Quantum bond vibrations in a C₁₆H₁₄ skeleton with two six-membered rings

In a Su–Schrieffer–Heeger model without Coulomb terms, 16 π electrons in all, each of spin ½, move on 16 carbon atoms, bonded along 1–2–3–4–5–6–7–8–9–10–5, 6–16–15–14–13–7, 8–11–12. The one-electron matrix h has −t on each of the 17 bonds, and each t is the coordinate of its own untruncated oscillator, with the potential (t − 1)²/κ and the quantum ω. In units of an unstrained bond's hopping, κ = 0.4 and ω = 0.1. Enclose the ground energy E, counted from the free oscillators' zero-point energy.

Bounds are rounded outwards (lower ones down, upper ones up), and both terms of a bond's energy are rounded so as to lower it. The tables' gaps come from the printed numbers.

At t = 1, det(x + h) = (x − 1)²(x + 1)²(x² − 3)(x¹⁰ − 12x⁸ + 47x⁶ − 70x⁴ + 33x² − 3). The occupied Hückel levels are −2.418, −1.826, −1.732, −1.441, −1.000, −1.000, −0.792, −0.344, which before rounding give −21.104. A Lewis structure that doubles 1–2, 3–4, 5–10, 6–16, 7–13, 8–9, 11–12, 14–15, at t = 1.4, gives E ≤ −8·2.4 = −19.2.

At any geometry the electrons' energy is at least −tr|X|, with X = h − μ, and tr|X| ≤ tr(A + XA⁻¹X)/2 for every matrix A > 0. That is quadratic in the t's, so H lies above a set of softened harmonic oscillators. For μ = 0 and a diagonal A, each atom adds −A/2. A bond gains −ct², with c the mean of 1/A on its two atoms, and its ground energy is −c/(1 − κc) + (ω/2)(√(1 − κc) − 1).
A = 1.9, as in McClelland's bound, gives E ≥ −16·0.95 − 17(0.6667 + 0.0056) = −26.6291. Better, take A = 1.4 on the two atoms with one bond, 1.8 on the ten atoms with two bonds and 2.2 on the four atoms with three bonds:
two bonds of type 1–2: c = 40/63, 1 − κc = 47/63, energy −0.8511 − 0.0069
six bonds of type 2–2: c = 5/9, 1 − κc = 7/9, energy −0.7143 − 0.006
six bonds of type 2–3: c = 50/99, 1 − κc = 79/99, energy −0.633 − 0.0054
three bonds of type 3–3: c = 5/11, 1 − κc = 9/11, energy −0.5556 − 0.0048
So E ≥ −(2·1.4 + 10·1.8 + 4·2.2)/2 − 2·0.858 − 6·0.7203 − 6·0.6384 − 3·0.5604 = −26.3494.

From above, relaxing the bonds to t = 1 + κp, with p the bond order, moves the levels to −2.97, −2.27, −2.17, −1.81, −1.31, −1.24, −1.05, −0.50, at an elastic cost of 2.775. From the unrounded levels, that determinant gives E ≤ −23.861, and mixing in states with one phonon and one electron–hole pair gives E ≤ −23.894 (40 ms). The unrounded levels' HOMO–LUMO gap goes from 0.688 to 1.007. The tables give upper minus lower bound relative to the upper bound's gain over Hückel, here 2.790. The choice A = |X|, with μ at the Fermi level, makes the inequality exact at one geometry. At the relaxed one its diagonal is 1.22, 1.73, 1.60, 1.60, 1.91, 1.94, 1.94, 1.89, 1.63, 1.62, 1.70, 1.25, 1.63, 1.68, 1.68, 1.63. The first two rows are worked above, and each later bound is a separate certificate with a full matrix A.
A | E ≥ | gap
a number | −26.6291 | 98%
by number of bonds | −26.3494 | 88%
|X| with every t ≈ 1.25 | −24.089 | 7.0%
|X| at the relaxed geometry | −24.005 | 4.0%
optimized (10 ms) | −24.003 | 3.9%

At the relaxed geometry the comparison potential touches the true one and is convex, so for classical nuclei that geometry is the global minimum (to 10⁻⁶ in energy). The optimized A leaves frequencies of 0.74 to 0.90 times ω. Against the determinant it loses 0.142, 0.89% of that in the potential's minimum and 99.11% in zero-point energy, while the phonon admixture gains 0.033. Uncertified:
bonds | Hückel p | relaxed t | mean t in the lower bound
1–2 | 0.87 | 1.36 | 1.36
2–3 | 0.49 | 1.17 | 1.17
3–4 | 0.78 | 1.33 | 1.32
4–5 | 0.47 | 1.17 | 1.17
5–6 | 0.49 | 1.20 | 1.19
5–10 | 0.63 | 1.26 | 1.26
6–7 | 0.53 | 1.22 | 1.22
6–16 | 0.58 | 1.23 | 1.23
7–8 | 0.50 | 1.20 | 1.20
7–13 | 0.57 | 1.22 | 1.22
8–9 | 0.64 | 1.26 | 1.26
8–11 | 0.44 | 1.16 | 1.16
9–10 | 0.65 | 1.25 | 1.26
11–12 | 0.89 | 1.37 | 1.36
13–14, 15–16 | 0.71 | 1.29 | 1.29
14–15 | 0.61 | 1.24 | 1.24

one change | range of relaxed t | E ≥, relaxed A | E ≥, optimized A | E ≤ | gap
ω = 0.03 | as above | −23.905 | −23.905 | −23.871 | 1.2%
ω = 0.3 | as above | −24.290 | −24.279 | −23.952 | 11%
ω = 0.5 | as above | −24.575 | −24.546 | −24.002 | 19%
ω = 1 | as above | −25.289 | −25.186 | −24.100 | 36%
κ = 0.1 | 1.04 to 1.09 | −21.831 | −21.831 | −21.799 | 4.6%
κ = 0.2 | 1.08 to 1.18 | −22.556 | −22.556 | −22.496 | 4.3%
κ = 0.3 | 1.12 to 1.27 | −23.281 | −23.280 | −23.195 | 4.1%
κ = 1.2 | 1.38 to 2.13 | −29.804 | −29.800 | −29.547 | 3.0%
κ = 1.5 | 1.44 to 2.43 | −31.990 | −31.985 | −31.693 | 2.8%